Density-matrix bounds for the hydroperoxide ion (HOO⁻) as the orbital space grows

The model geometry is Cs, with these bond lengths in Å: O1–O2 1.49; O1–H 0.96. Angle: H–O1–O2 99°. H(M) is the Coulomb Hamiltonian of 10 electrons in the 5 highest filled orbitals of restricted Hartree–Fock/cc-pVDZ and the first M − 5 of their MP2 natural virtual orbitals, with 4 inner orbitals (4 a′) kept full. This finite model is defined by its integrals in double precision, and its lower bounds say nothing about the continuum.

Orbitals (Cs labels; main atomic weights; outer means beyond the valence shells):
1 (a′): σ(O1–H); O1 2p 63%, H 1s 16%
2 (a″): π(O1–O2); O1 2p 74%, O2 2p 26%
3 (a′): σ(O1–O2); O1 2p 57%, O2 2p 34%
4 (a′): O2 2p
5 (a″): π*(O1–O2); O2 2p 73%, O1 2p 26%
6 (a′): σ*(O1–O2); O2 2p 55%, O1 2p 30%
7 (a′): partly outer O1 p
8 (a″): outer O1 p
9 (a′), 10 (a″): outer O2 p
11 (a′): outer

E(M) is its lowest singlet eigenvalue, in millihartree (mEh) from the Hartree–Fock determinant Φ, at −150.1400 hartree. How tight are the lower bounds at M = 6, 7, 8, 9, 10 and 11, and does a bound for one space hold in the next?

Energy bounds are rounded outwards (lower ones down, upper ones up), and the tabulated MP2, CCSD and CCSD(T) energies towards E. The gaps and percentages that follow come from the printed numbers, and are rounded up where marked ≤.

⟨H⟩ is linear in the one- and two-electron density matrices (the moments), so its minimum under conditions that every state obeys is a lower bound, here certified in interval arithmetic. The minimizing moments are called the optimum. With annihilators a, occupations n = a†a and their total N, ⟨B†B⟩ ≥ 0 for any linear combination B of monomials aa (D), a†a† (Q) or a†a (G). For aaa (T1) or a†aa (T2), the three-electron terms cancel in ⟨B†B + BB†⟩ ≥ 0. The moments are spin-invariant, and obey the sum rules ⟨X(N − 10)⟩ = ⟨XS_z⟩ = 0 for X = 1 or a†a.

The MP2 occupations of orbitals 6 to 11 are 0.040, 0.019, 0.018, 0.015, 0.012, 0.0066. Full CI gives the trial states Ψ, which are numerically exact.
M | determinants | totally symmetric singlet functions | distinct moments | E ≤
6 | C(6,5)² = 36 | 13 | 204 | −33.2013
7 | C(7,5)² = 441 | 106 | 365 | −57.3113
8 | C(8,5)² = 3,136 | 606 | 583 | −85.222
9 | C(9,5)² = 15,876 | 2,688 | 918 | −110.278
10 | C(10,5)² = 63,504 | 9,772 | 1,358 | −140.65
11 | C(11,5)² = 213,444 | 30,632 | 1,969 | −157.15

Lower bounds, each with its gap over the correlation energy −E(M) and its seconds (– was not run):
M | DQ | DQG | DQG+T1 | DQG+T1+T2
6 | −33.2014 (≤ 0.00031%, 0.05) | −33.2014 (≤ 0.00031%, 0.09) | −33.2014 (≤ 0.00031%, 0.2) | −33.2014 (≤ 0.00031%, 0.7)
7 | −157.0 (174%, 0.1) | −58.919 (2.8%, 0.3) | −58.265 (1.7%, 0.5) | −57.3529 (0.073%, 3.0)
8 | −460 (440%, 0.2) | −91.85 (7.8%, 0.4) | −89.18 (4.6%, 1.1) | −85.433 (0.25%, 7.8)
9 | −879 (697%, 0.5) | −122.95 (11%, 1.0) | −116.51 (5.7%, 2.1) | −110.643 (0.33%, 22)
10 | −1716 (1120%, 1.6) | −152.06 (8.1%, 2.0) | −145.65 (3.6%, 6.1) | –
11 | −2001 (1173%, 4.6) | −172.29 (9.6%, 6.0) | −164.82 (4.9%, 14) | –
At M = 6 there are only two holes, for which Q is exact.

At M = 7 (moments are uncertified), the DQG optimum violates T1, for example on orbitals 1 [σ(O1–H)], 3 [σ(O1–O2)], 4 [O2 2p], 6 [σ*(O1–O2)] and 7 [partly outer O1 p]. Take B₁ = a₇↓a₇↑a₄↑, B₂ = a₇↑a₆↑a₃↓ and B₃ = a₇↓a₇↑a₁↑ (braces are anticommutators).
rounded mean of | Ψ | DQG
{B₁†, B₁} = n₄↑n₇↑n₇↓ + (1−n₄↑)(1−n₇↑)(1−n₇↓) = 1 − n₄↑ − n₇↑ − n₇↓ + n₄↑n₇↑ + n₄↑n₇↓ + n₇↑n₇↓ | 0.00593 | 0.00590
{B₂†, B₂} = n₃↓n₆↑n₇↑ + (1−n₃↓)(1−n₆↑)(1−n₇↑) | 0.00218 | 0.00255
{B₃†, B₃} = n₁↑n₇↑n₇↓ + (1−n₁↑)(1−n₇↑)(1−n₇↓) | 0.00221 | 0.00231
{B₁†, B₂} = −[n₇↑ + (1−n₇↑)]a†₄↑a†₇↓a₆↑a₃↓ = −a†₄↑a†₇↓a₆↑a₃↓ | −0.00056 | −0.00114
{B₁†, B₃} = [n₇↑n₇↓ − (1−n₇↑)(1−n₇↓)]a†₄↑a₁↑ = −(1 − n₇↑ − n₇↓)a†₄↑a₁↑ | 0.00239 | 0.00263
{B₂†, B₃} = −[n₇↑ + (1−n₇↑)]a†₃↓a†₆↑a₇↓a₁↑ = −a†₃↓a†₆↑a₇↓a₁↑ | 0.00049 | 0.00185
For B = B₁ + 2B₂ − 2B₃, the last column gives ⟨B†B + BB†⟩ = 0.00590 + 4×0.00255 + 4×0.00231 − 4×0.00114 − 4×0.00263 − 8×0.00185 = −0.00454, against 0.00777 in Ψ. Alone, this 3×3 block gives E ≥ −58.895, closing 1.5% of the gap.

At M = 7, the DQG optimum violates T2, for example on orbitals 1 [σ(O1–H)], 3 [σ(O1–O2)], 4 [O2 2p], 6 [σ*(O1–O2)] and 7 [partly outer O1 p]. Take B₁ = a†₆↓a₇↑a₄↑, B₂ = a†₆↓a₇↑a₁↑ and B₃ = a†₁↓a₃↑a₁↑, with {B₁†, B₃} = 0.
rounded mean of | Ψ | DQG
{B₁†, B₁} = n₄↑(1−n₆↓)n₇↑ + (1−n₄↑)n₆↓(1−n₇↑) = n₆↓ − n₄↑n₆↓ + n₄↑n₇↑ − n₆↓n₇↑ | 0.00634 | 0.00479
{B₂†, B₂} = n₁↑(1−n₆↓)n₇↑ + (1−n₁↑)n₆↓(1−n₇↑) | 0.00266 | 0.00236
{B₃†, B₃} = n₁↑(1−n₁↓)n₃↑ + (1−n₁↑)n₁↓(1−n₃↑) | 0.00185 | 0.00184
{B₁†, B₂} = [(1−n₆↓)n₇↑ − n₆↓(1−n₇↑)]a†₄↑a₁↑ = −(n₆↓ − n₇↑)a†₄↑a₁↑ | 0.00282 | 0.00276
{B₂†, B₃} = [n₁↑ + (1−n₁↑)]a†₁↓a†₇↑a₆↓a₃↑ = a†₁↓a†₇↑a₆↓a₃↑ | −0.00049 | −0.00185
For B = B₁ − 2B₂ − 2B₃, the last column gives ⟨B†B + BB†⟩ = 0.00479 + 4×0.00236 + 4×0.00184 − 4×0.00276 − 8×0.00185 = −0.00425, against 0.00918 in Ψ. Alone, this 3×3 block gives E ≥ −58.896, closing 1.4% of the gap.

At M = 8, the DQG optimum violates T1, for example on orbitals 2 [π(O1–O2)], 5 [π*(O1–O2)] and 8 [outer O1 p]. Take B₁ = a₅↑a₂↓a₂↑ and B₂ = a₈↓a₈↑a₅↑.
rounded mean of | Ψ | DQG
{B₁†, B₁} = n₂↑n₂↓n₅↑ + (1−n₂↑)(1−n₂↓)(1−n₅↑) = 1 − n₂↑ − n₂↓ − n₅↑ + n₂↑n₂↓ + n₂↑n₅↑ + n₂↓n₅↑ | 0.9906 | 0.9916
{B₂†, B₂} = n₅↑n₈↑n₈↓ + (1−n₅↑)(1−n₈↑)(1−n₈↓) | 0.0019 | 0.0008
{B₁†, B₂} = [n₅↑ + (1−n₅↑)]a†₂↑a†₂↓a₈↓a₈↑ = a†₂↑a†₂↓a₈↓a₈↑ | −0.0293 | −0.0435
In the last column the cross term's size exceeds the Cauchy–Schwarz limit √(0.9916×0.0008) = 0.0282. For B = B₁ + 16B₂, ⟨B†B + BB†⟩ = 0.9916 + 256×0.0008 − 32×0.0435 = −0.1956, against 0.5394 in Ψ. Alone, this 2×2 block gives E ≥ −91.79, closing 0.9% of the gap.

At M = 8, the DQG optimum violates T2, for example on orbitals 1 [σ(O1–H)], 2 [π(O1–O2)], 5 [π*(O1–O2)], 7 [partly outer O1 p] and 8 [outer O1 p]. Take B₁ = a†₁↑a₅↑a₂↑ and B₂ = a†₇↑a₈↑a₅↑.
rounded mean of | Ψ | DQG
{B₁†, B₁} = (1−n₁↑)n₂↑n₅↑ + n₁↑(1−n₂↑)(1−n₅↑) = n₁↑ − n₁↑n₂↑ − n₁↑n₅↑ + n₂↑n₅↑ | 0.0076 | 0.0095
{B₂†, B₂} = n₅↑(1−n₇↑)n₈↑ + (1−n₅↑)n₇↑(1−n₈↑) | 0.0021 | 0.0005
{B₁†, B₂} = −[n₅↑ + (1−n₅↑)]a†₂↑a†₇↑a₈↑a₁↑ = −a†₂↑a†₇↑a₈↑a₁↑ | 0.0030 | 0.0038
In the last column the cross term's size exceeds the Cauchy–Schwarz limit √(0.0095×0.0005) = 0.0022. For B = B₁ − 2B₂, ⟨B†B + BB†⟩ = 0.0095 + 4×0.0005 − 4×0.0038 = −0.0037, against 0.0040 in Ψ. Alone, this 2×2 block gives E ≥ −91.79, closing 0.9% of the gap.

The best bounds enclose the fall in E at each step. The last two columns name the first trial state that lies below the smaller space's lower bound.
step | at least | at most | undercuts DQG | undercuts DQ
6 → 7 | −33.2014 − (−57.3113) = 24.1099 | −33.2013 − (−57.3529) = 24.1516 | M = 7 | M = 7
7 → 8 | −57.3529 − (−85.222) = 27.8691 | −57.3113 − (−85.433) = 28.1217 | M = 8 | M = 11
8 → 9 | −85.433 − (−110.278) = 24.845 | −85.222 − (−110.643) = 25.421 | M = 9 | none here
9 → 10 | −110.643 − (−140.65) = 30.007 | −110.278 − (−145.65) = 35.372 | M = 10 | none here
10 → 11 | −145.65 − (−157.15) = 11.5 | −140.65 − (−164.82) = 24.17 | M = 11 | none here
So a bound does not carry over: the best one for M = 6, 7, 8, 9 or 10 is provably false in the next space.

Floating-point approximations, and the side of E(M) on which the bounds put them:
M | MP2 | CCSD | CCSD(T)
6 | −21.6 above | −33.2014 undecided | −33.2014 undecided
7 | −44.3 above | −57.123 above | −57.200 above
8 | −75.9 above | −84.50 above | −84.95 above
9 | −99.8 above | −109.07 above | −109.85 above
10 | −130.7 above | −139.25 above | −139.96 above
11 | −147.7 above | −154.9 above | −156.42 above
With all 24 virtual orbitals, MP2 gives −250.0.